How low can the energy of PH₃ go?

18 nonrelativistic electrons move in the continuum among 4 fixed point nuclei: one of charge 15 and three of charge 1. All Coulomb terms are included. E is the infimum of the ground-state energy, in hartrees, over all positions of the nuclei. Bound it by hand.

Final and intermediate bounds are rounded outwards (lower ones down, upper ones up) unless marked ≈, with the constant K rounded down. Gaps come from the printed bounds.

1. The united atom. Drop every repulsion, and give a nucleus of charge Z the share Z/18 of the kinetic energy. The Hamiltonian becomes an average of bare atoms of charge 18, whose shells fill as 2, 8, 8:
E ≥ −162·(2 + 8/4 + 8/9) = −792.

2. The nearest nucleus. The potential is linear in each nuclear charge, so at worst each is 0 or 15. By Baxter's inequality the whole potential energy is at least −Σ 31/dᵢ, where dᵢ is electron i's distance from the nearest nucleus. The kinetic energy at density ρ is at least K∫ρ^(5/3) (Lieb–Thirring), with K = 2.23 (Frank, Hundertmark, Jex and Nam), and Kρ^(5/3) − Wρ ≥ −cW₊^(5/2) with c = 0.4(0.6/K)^(3/2). Here c ≤ 0.0559. For W = 31/d − 31/0.18, ∫W₊^(5/2) ≤ 4·(5π²/4)·31^(5/2)·√0.18 ≤ 112100, so
E ≥ −0.0559·112100 − 18·31/0.18 ≥ −9367.

3. Teller's theorem. By Lieb and Oxford, Σ 1/rᵢⱼ averages at least the Hartree energy D less 1.68∫ρ^(4/3). Since 1.68ρ^(4/3) ≤ 0.2ρ^(5/3) + 0.84²ρ/0.2, that costs 0.84²·18/0.2 ≤ 63.51 and leaves K = 2.03, with c ≤ 0.0643. What remains is a Thomas–Fermi functional, in which atoms never bind, so each nucleus can be treated alone. The tangent to D at a cloud that screens Z/r to W = Z/(r(1 + ar)²) costs 0.4Z²a, and ∫W^(5/2) = (35π²/32)Z^(5/2)/√a.
P, with a = 2.2: 0.4·15²·2.2 + 0.0643·(35π²/32)·15^(5/2)/√2.2 ≤ 605.8
H, with a = 0.91: 0.4·1²·0.91 + 0.0643·(35π²/32)·1^(5/2)/√0.91 ≤ 1.092
So E ≥ −605.8 − 3·1.092 − 63.51 ≥ −673.

4. Separate atoms as the trial state. For this bound, take the filling 1s² 2p⁶ 2s² 3d⁵, which needn't be the atom's own. Average over determinants and drop exchange. By Newton's theorem each pair repels by at most ⟨1/r⟩ of its later member, so each subshell sees a point charge Z* and can be hydrogenic. Within a nodeless one there is a further factor 1 − C(4n, 2n)/16ⁿ, at most 5/8 for 1s, 0.73 for 2p and 0.78 for 3d. Some combination of hydrogenic 1s and 2s is orthogonal to the 1s already chosen, and serves as 2s with energy at most −Z*²/8.
P 1s²: Z* = 15 − 5/16 = 14.6875, energy −2·14.6875²/2 ≤ −215.7
P 2p⁶: Z* = 15 − 2 − 2.5·0.73 = 11.175, energy −6·11.175²/8 ≤ −93.6
P 2s²: Z* = 15 − 8 − 0.5 = 6.5, energy −2·6.5²/8 ≤ −10.5
P 3d⁵: Z* = 15 − 10 − 2·0.78 = 3.44, energy −5·3.44²/18 ≤ −3.2
A hydrogen atom has −1/2.
Adding the atoms, E ≤ −323 − 3·1/2 = −649/2 ≤ −324.

Result: −673 ≤ E ≤ −324. Relative to the trial state's total binding, 324, the gaps are 144% (united atom), 2791% (Baxter and Lieb–Thirring) and 108% (Teller). Step 1 isn't extensive: for 6 copies of PH₃ the united atom gives −5832·(2 + 8/4 + 18/9 + 32/16 + 48/25) ≈ −57850, below step 2's −56202.